Five particles on a line with contact forces, of masses 3, 3, 3, 1 and ∞

In the 1D continuum (ħ = 1), five particles with masses 3, 3, 3, 1 and ∞ have
H = p₁²/6 + p₂²/6 + p₃²/6 + p₄²/2 + δ(x₁₂) + δ(x₁₃) − 2δ(x₁₄) − 2δ(x₁₅) + δ(x₂₃) − 2δ(x₂₄) − 2δ(x₂₅) − 2δ(x₃₄) − 2δ(x₃₅) − 6δ(x₄₅).
E is the bottom of the spectrum, with particle 5 fixed, with no exchange symmetry imposed. Here xᵢⱼ = xᵢ − xⱼ.

Final and intermediate bounds are rounded outwards (lower ones down, upper ones up). Percentage gaps come from the printed bounds.

1. Pairs. If the momentum k is conjugate to a separation x, the lowest level of ak² − gδ(x) is −g²/(4a). A sum of such terms is at least the sum of their minima, and repulsions can be dropped. If each particle splits its kinetic energy equally among its attractive pairs, they get a = 5/24, 1/12, 5/24, 1/12, 5/24, 1/12, 1/8, and E ≥ −(3·4/(5/24) + 3·4/(1/12) + 36/(1/8))/4 = −122.4.

2. Local energy. The kinks of ψ = exp(−(3/2)(−|x₁₂| − |x₁₃| + |x₁₄| + 4|x₁₅| − |x₂₃| + |x₂₄| + 4|x₂₅| + |x₃₄| + 4|x₃₅| + 4|x₄₅|)) cancel every δ. With the particles in a given order, ψ decays along each gap at a rate that sums the coefficients across it. Let Q = Σ (change of rate at a particle)²/(its mass). With rates in units of 3/2, Hψ/ψ = −(9/8)Q. Up to symmetry the orders are
12345: rates 3, 8, 15, 16; Q = 3²/3 + 5²/3 + 7²/3 + 1² = 86/3
12354: rates 3, 8, 15, 7; Q = 3²/3 + 5²/3 + 7²/3 + 7² = 230/3
12435: rates 3, 8, 11, 16; Q = 3²/3 + 5²/3 + 3² + 5²/3 = 86/3
12453: rates 3, 8, 11, 3; Q = 3²/3 + 5²/3 + 3² + 3²/3 = 70/3
12534: rates 3, 8, 8, 7; Q = 3²/3 + 5²/3 + 1²/3 + 7² = 182/3
12543: rates 3, 8, 8, 3; Q = 3²/3 + 5²/3 + 5² + 3²/3 = 118/3
14235: rates 3, 8, 11, 16; Q = 3²/3 + 5² + 3²/3 + 5²/3 = 118/3
14253: rates 3, 8, 11, 3; Q = 3²/3 + 5² + 3²/3 + 3²/3 = 34
15234: rates 3, 11, 8, 7; Q = 3²/3 + 3²/3 + 1²/3 + 7² = 166/3
41235: rates 7, 8, 11, 16; Q = 7² + 1²/3 + 3²/3 + 5²/3 = 182/3
By Barta's inequality the worst order, 12354, gives E ≥ −(9/8)·(230/3) = −86.25.

3. The same ψ as a trial state. An order's weight is its relative multiplicity (1 unless marked) over the product of its rates:
Σ weights = 1/5760 + 1/2520 + 1/4224 + 1/792 + 1/1344 + 1/576 + 1/4224 + 1/792 + 1/1848 + 1/9856 = 53/7920 ≤ 0.0066920,
Σ weights·Q = (86/3)/5760 + (230/3)/2520 + (86/3)/4224 + (70/3)/792 + (182/3)/1344 + (118/3)/576 + (118/3)/4224 + 34/792 + (166/3)/1848 + (182/3)/9856 = 689/2520 ≥ 0.27341,
so E ≤ −(9/8)·0.27341/0.0066920 ≤ −45.96.

Result: −86.25 ≤ E ≤ −45.96. Relative to the trial state's total binding, 45.96, the gaps are 166% (equal shares) and 87.7% (local energy). Orders equivalent to 12354 hold 5.9% of ψ², and those equivalent to 12543, with the largest weight, hold 25.9%.

The same argument bounds each pair of fragments. Their largest Q (0 for one without attraction) add up to one of these values, each shown for one split:
2345 and 1: 4²/3 + 6²/3 + 6² = 160/3
1235 and 4: 2²/3 + 4²/3 + 6²/3 = 56/3
1234 and 5: 1²/3 + 1²/3 + 3²/3 + 3² = 38/3
345 and 12: 5²/3 + 5² = 100/3
234 and 15: 2²/3 + 2² + 4²/3 = 32/3
123 and 45: 4² = 16
So the break-up threshold is at least −(9/8)·(160/3) = −60, which is too low for −45.96 to prove binding.

Second case. Five particles with masses 3, 3, 3, 1 and ∞ have
H = p₁²/6 + p₂²/6 + p₃²/6 + p₄²/2 − δ(x₁₂) − δ(x₁₃) − δ(x₁₄) − 3δ(x₁₅) − δ(x₂₃) − δ(x₂₄) − 3δ(x₂₅) − δ(x₃₄) − 3δ(x₃₅) − 6δ(x₄₅).

1. Pairs. If each particle splits its kinetic energy equally among its pairs, they get a = 1/12, 1/12, 1/6, 1/24, 1/12, 1/6, 1/24, 1/6, 1/24, 1/8, and E ≥ −(3/(1/12) + 3/(1/6) + 3·9/(1/24) + 36/(1/8))/4 = −247.5.

2. Local energy. The kinks of ψ = exp(−(3/4)(2|x₁₂| + 2|x₁₃| + |x₁₄| + 12|x₁₅| + 2|x₂₃| + |x₂₄| + 12|x₂₅| + |x₃₄| + 12|x₃₅| + 8|x₄₅|)) cancel every δ. With rates in units of 3/4, Hψ/ψ = −(9/32)Q. Up to symmetry the orders are
12345: rates 17, 30, 39, 44; Q = 17²/3 + 13²/3 + 9²/3 + 5² = 614/3
12354: rates 17, 30, 39, 11; Q = 17²/3 + 13²/3 + 9²/3 + 11² = 902/3
12435: rates 17, 30, 37, 44; Q = 17²/3 + 13²/3 + 7² + 7²/3 = 218
12453: rates 17, 30, 37, 17; Q = 17²/3 + 13²/3 + 7² + 17²/3 = 298
12534: rates 17, 30, 26, 11; Q = 17²/3 + 13²/3 + 15²/3 + 11² = 1046/3
12543: rates 17, 30, 26, 17; Q = 17²/3 + 13²/3 + 9² + 17²/3 = 330
14235: rates 17, 26, 37, 44; Q = 17²/3 + 9² + 11²/3 + 7²/3 = 234
14253: rates 17, 26, 37, 17; Q = 17²/3 + 9² + 11²/3 + 17²/3 = 314
15234: rates 17, 37, 26, 11; Q = 17²/3 + 11²/3 + 15²/3 + 11² = 998/3
41235: rates 11, 26, 37, 44; Q = 11² + 15²/3 + 11²/3 + 7²/3 = 758/3
By Barta's inequality the worst order, 12534, gives E ≥ −(9/32)·(1046/3) = −1569/16 ≥ −98.1.

3. The same ψ as a trial state.
Σ weights = 1/875160 + 1/218790 + 1/830280 + 1/320790 + 1/145860 + 1/225420 + 1/719576 + 1/278018 + 1/179894 + 1/465608 ≤ 0.000034021,
Σ weights·Q = (614/3)/875160 + (902/3)/218790 + 218/830280 + 298/320790 + (1046/3)/145860 + 330/225420 + 234/719576 + 314/278018 + (998/3)/179894 + (758/3)/465608 ≥ 0.010500,
so E ≤ −(9/32)·0.010500/0.000034021 ≤ −86.8.

Result: −98.1 ≤ E ≤ −86.8. Relative to the trial state's total binding, 86.8, the gaps are 185% (equal shares) and 13.0% (local energy). Orders equivalent to 12534 hold 20.2% of ψ².

The same argument bounds each pair of fragments. Their largest Q add up to one of these values, each shown for one split:
2345 and 1: 15²/3 + 13²/3 + 10² = 694/3
1235 and 4: 16²/3 + 12²/3 + 16²/3 = 656/3
1234 and 5: 5²/3 + 1²/3 + 3²/3 + 3² = 62/3
345 and 12: 13²/3 + 9² + 2²/3 + 2²/3 = 140
235 and 14: 14²/3 + 14²/3 + 1²/3 + 1² = 132
234 and 15: 3²/3 + 1²/3 + 2² + 12²/3 = 166/3
123 and 45: 4²/3 + 4²/3 + 8² = 224/3
So the break-up threshold is at least −(9/32)·(694/3) ≥ −65.1, and the cluster is bound by at least 21.7.